A wire network of four cells at flux 3/8 per square

· · 1 ·
2 2 3 3
2 2 2 ·
4 · · ·

Equal digits mark the unit squares of one cell, and thin wires follow the cells' outlines. With f = 3/8 flux quanta per square, bound the lowest eigenvalue λ of (−i d/ds − a)², where a is the vector potential along a wire and junctions are Kirchhoff. In a superconductor, λ sets the Little–Parks shift of Tc.

Bounds are rounded outwards (lower ones down, upper ones up). Percentages come from the printed bounds.

From the picture's lower left corner, the junctions are at A(2, 3), B(3, 3), C(3, 2), D(0, 1), E(1, 1). A ring of length P whose flux is δ from an integer costs at least (2πδ/P)². Share out each wire's kinetic energy among rings:

cells enclosed | wires | P | flux | level | share | share×level ≥
1 | AB AB′ | 4 | 3/8 | 9π²/256 | 1/4 | 0.0867
3 | AB AC BC | 6 | 3/4 | π²/144 | 1/4 | 0.0171
4 | DE DE′ | 4 | 3/8 | 9π²/256 | 1/4 | 0.0867
1, 3 | AB′ AC BC | 8 | 9/8 | π²/1024 | 1/4 | 0.0024
2, 3 | AB AD BC CE DE | 12 | 21/8 | π²/256 | 1/2 | 0.0192
2, 4 | AC AD CE DE′ | 12 | 9/4 | π²/576 | 1/2 | 0.0085

No wire's shares may exceed 1 in all, and each wire collects share×level from every ring through it. The phase θ is for later.

wire | cells beside it | ℓ | θ = 2πf∫x dy | share used | cost per probability
AB | 1, 3 | 1 | 0 | 1 | 0.0867 + 0.0171 + 0.0192 = 0.1230
AB′ | 1 | 3 | −3π/4 | 1/2 | 0.0867 + 0.0024 = 0.0891
AC | 2, 3 | 2 | −3π/2 | 1 | 0.0171 + 0.0024 + 0.0085 = 0.0280
AD | 2 | 4 | 0 | 1 | 0.0192 + 0.0085 = 0.0277
BC | 3 | 3 | −3π | 1 | 0.0171 + 0.0024 + 0.0192 = 0.0387
CE | 2 | 3 | −9π/4 | 1 | 0.0192 + 0.0085 = 0.0277
DE | 2, 4 | 1 | 0 | 3/4 | 0.0867 + 0.0192 = 0.1059
DE′ | 4 | 3 | 3π/4 | 3/4 | 0.0867 + 0.0085 = 0.0952

The cheapest wire bounds the whole, so λ ≥ 0.0277, set by AD and CE. From above, London's trial state has constant modulus. If its phase winds (0, 2, 1, 0) times around the cells, its loop currents 2πj obey Kirchhoff's equations, with lengths as resistances and winding − flux as the source:

4j₁ − j₃ = −3/8
10j₂ − 2j₃ − j₄ = 2 − 15/8
−j₁ − 2j₂ + 6j₃ = 1 − 3/4
−j₂ + 4j₄ = −3/8

Thus j = (−82, 9, 29, −87)/952, and Σj×(right side) = 41/544. Times 4π², over the total length 20, this gives λ ≤ 0.1488. The windings (0, 2, 1, 1) give the next-lowest value, 0.2951.

Solving on each wire gives an exact count. The levels below k² number Σ⌊kℓ/π⌋ plus the negative pivots of the Hermitian matrix with diagonal Σ cot kℓ and off-diagonals −Σexp(iθ)/sin kℓ.

Here every kℓ is below π, so only the pivots count.

k | pivots, A to E | count
0.3441 | 4.80, 2.89, 1.01, 2.97, 0.0029 | 0
0.3442 | 4.80, 2.89, 1.01, 2.97, −0.0029 | 1

The count gives 0.118404 ≤ λ ≤ 0.118474. The rings reach 23% of that upper bound, and London's exceeds it by 26%.

The three methods at this and other fields:

flux f | rings' bound, best shares | λ | London's bound | windings
1/20 | 0.0152 | 0.0264 to 0.0265 | 0.0267 | (0, 0, 0, 0)
1/10 | 0.0302 | 0.0591 to 0.0592 | 0.0616 | (0, 1, 0, 0)
1/5 | 0.0347 | 0.0863 to 0.0864 | 0.119 | (0, 1, 0, 0)
3/10 | 0.0747 | 0.159 to 0.160 | 0.172 | (0, 1, 1, 0)
3/8 | 0.0298 | 0.118404 to 0.118474 | 0.149 | (0, 2, 1, 0)
2/5 | 0.0331 | 0.117 to 0.118 | 0.163 | (0, 2, 1, 0)
1/2 | 0.0831 | 0.149 to 0.150 | 0.277 | (0, 3, 1, 0)